Onsager's bound for 40 line charges in a round harmonic trap

40 classical line charges (or point vortices) move in a plane, each of charge q = 1. A pair at distance r has the energy −qq′ ln r, and the trap gives each particle ρ²/2, where ρ is its distance from the centre. Enclose the lowest energy E₀.

Bounds are rounded outwards (lower ones down, upper ones up). Gaps come from the printed bounds.

Onsager's idea is to smear each charge over a disc of radius a. By Newton's theorem that can only lower the repulsions, and it adds the self-energy q²(1/8 − ½ ln a). The result is a charged fluid, whose energy is convex in its density, so it can't lie below the fluid's equilibrium.

The fluid. A layer that encloses the charge y balances at ρ² = y, and adds (y/2)(1 − ln y) per unit charge, whose integral is y²(3/8 − ¼ ln y). Here y runs from 0 to 40, so ρ runs from 0 to 6.3246 and the energy is −875.552.

Smearing also raises a particle's trap energy by (1/4)qa². The two costs are least at a² = q, when the disc has the fluid's density, and then total q²(3/8 − ½ ln a). So a = 1, and with the unrounded a each particle costs 0.375. Subtracting 15.000 gives E₀ ≥ −890.552.

The best of 300 numerical descents gives −890.552 ≤ E₀ ≤ −890.370. Its particles lie at these ρ:
fluid | crystal | 2a | median distance to the nearest particle
0.00–6.32 | 1 at 0.01, 7 at 2.00–2.01, 13 at 3.64–3.83, 19 at 5.45–5.50 | 2.00 | 1.77

Overlapping discs account for 14.1% of the gap (uncertified, from unrounded values): 72 pairs within 2.00, the closest at 1.72. The rest is the smeared crystal's energy above the fluid's. Relative to Σq² = 40, the gap is 0.46%. Other shapes, each at its best size, do no better:
smearing | lower bound | gap
hollow rings | −892.49 | 5.3%
Gaussian clouds | −891.324 | 2.4%